Enclosing the natural occupation numbers of BCN

BCN is linear, in the order B–C–N along z. It has B–C = 1.57 Å and C–N = 1.16 Å. Ĥ is the Coulomb Hamiltonian of 8 electrons (10 more are frozen) in 9 orbitals: 6σ² 1π⁴ 7σ² of Hartree–Fock (RHF) in cc-pVDZ, and the lowest 5 of the 6 virtual combinations closest to the STO-3G space. Its rounded integrals define a finite-basis problem, not the continuum one. Energies are in mEh, with totals counted from E(RHF) = −116.883 Eh. The Fock levels are 6σ −613 (89% on N), 1π −519 (50% on N), 7σ −395 (93% on B), 2π 89 (74% on B), 3π 347 (46% on C) and 8σ 495 (55% on B). Percentages are uncertified weights of orbitals on atoms and, below, of vectors in excitations i → a of the RHF determinant (only the largest are listed).

ψ is the lowest of 1386 ¹A₁ states (in C₂v), and n₁ ≥ … ≥ n₉ are the eigenvalues of its spin-summed one-electron density matrix. Given sharp floors L under its energy and β under the next level, bound them from the energies E and occupations of trial states φ: configuration interaction truncated by excitation rank. Bounds are rounded outwards. Widths are taken from the printed bounds; other table entries, intermediate steps and diagnostics use unrounded values.

As an exception, sums of occupations come from their rounded bounds. The margin (±) from Weyl's inequality is rounded up.

The second ¹A₁ level (71% 1π → 2π), rounded down, is β = 202. A verified Cholesky factorization of Ĥ − β plus a rank-one term proves that only ψ lies below it (this step needs the whole matrix, and is not timed below). A converged Temple bound gives L ≈ −112.960. By Eckart, the angle between φ and ψ has sin²θ ≤ (E − L)/(β − L). Half of any orbital's occupation is a probability, sin²α, and no measurement separates two states by more than their angle, so α moves by at most θ. By min–max this holds for each n_k.

CISDT lies 8.1849 above L, so θ ≤ arcsin √(8.1849/314.960) ≈ 0.1620. Its n₅ = 0.0604 has α = 0.1746, so ψ's lies between 2 sin²(0.1746 − θ) and 2 sin²(0.1746 + θ), in [0.0003, 0.2181]. Its n₄ = 1.9329 has α = 1.3866, so ψ's lies between 2 sin²(1.3866 − θ) and 2 sin²(1.3866 + θ), in [1.769, 2]. Weyl's inequality with the trace distance gives only n₅ = 0.0604 ± 0.323, which does not even prove it positive. The last column divides by the uncertified true n₅ = 0.0762.
φ | dimension | ms to find φ | E − L | θ ≤ | true θ (uncertified) | n₄ of φ | of ψ | n₅ of φ | of ψ | width/n₅
RHF | 1 | <0.1 | 113 | 0.643 | 0.34 | 2 | [1.282, 2] | 0 | [0, 0.718] | 9.4
CISD | 68 | 1 | 9.04 | 0.171 | 0.082 | 1.9343 | [1.761, 2] | 0.0589 | [0, 0.226] | 3.0
CISDT | 280 | 7 | 8.18 | 0.162 | 0.078 | 1.9329 | [1.769, 2] | 0.0604 | [0.0003, 0.2181] | 2.9
CISDTQ | 726 | 140 | 0.270 | 0.0293 | 0.011 | 1.9072 | [1.881, 1.931] | 0.0754 | [0.054, 0.100] | 0.60
CISDTQ5 | 1128 | 590 | 0.190 | 0.0246 | 0.0091 | 1.9068 | [1.885, 1.927] | 0.0756 | [0.057, 0.096] | 0.51
CISDTQ56 | 1339 | 770 | 0.00122 | 0.00197 | 0.00059 | 1.9055 | [1.9038, 1.9073] | 0.0762 | [0.0747, 0.0778] | 0.041

With CISDTQ56's θ ≤ 0.00197:
occupation | φ's natural orbital | in φ | α | in ψ
n₁ | 98% 6σ | 1.9913 | 1.5048 | [1.9907, 1.9919]
n₂, n₃ | 100% 1π | 1.9336 | 1.3876 | [1.9322, 1.9351]
n₄ | 98% 7σ | 1.9055 | 1.3517 | [1.9038, 1.9073]
n₅, n₆ | 77% 2π | 0.0762 | 0.1965 | [0.0747, 0.0778]
n₇, n₈ | 77% 3π | 0.0384 | 0.1389 | [0.0372, 0.0395]
n₉ | 100% 8σ | 0.0067 | 0.0579 | [0.00625, 0.00716]

The weak occupations, from n₅ on, add up to [0.230, 0.242], while 8 less the others gives [0.230, 0.242]. Between 0.02 and 1.98, a common rule for choosing active orbitals, lie n₂ to n₈, and provably no others. Lowering L by 0.1 would widen n₅ to [0.063, 0.091], by 1 to [0.039, 0.126] and by 10 to [0.0008, 0.2654].

Varying C–N, with new orbitals, CISDTQ56 gives:
C–N | E − L | β − L | θ ≤ | n₄ of φ | of ψ | n₅ of φ | of ψ
1.00 Å | 0.000177 | 345 | 0.000717 | 1.9069 (7σ) | [1.9063, 1.9076] | 0.0564 (2π) | [0.05595, 0.05691]
1.16 Å | 0.00122 | 315 | 0.00197 | 1.9055 (7σ) | [1.9038, 1.9073] | 0.0762 (2π) | [0.0747, 0.0778]
1.40 Å | 0.0137 | 239 | 0.00759 | 1.8800 (1π) | [1.872, 1.888] | 0.1270 (2π) | [0.119, 0.135]
1.60 Å | 0.0683 | 194 | 0.0188 | 1.8159 (1π) | [1.793, 1.838] | 0.1891 (2π) | [0.167, 0.212]
1.90 Å | 0.385 | 153 | 0.0502 | 1.6646 (1π) | [1.586, 1.737] | 0.3353 (2π) | [0.263, 0.414]

So n₅ rises at each step from 1.00 Å to 1.90 Å.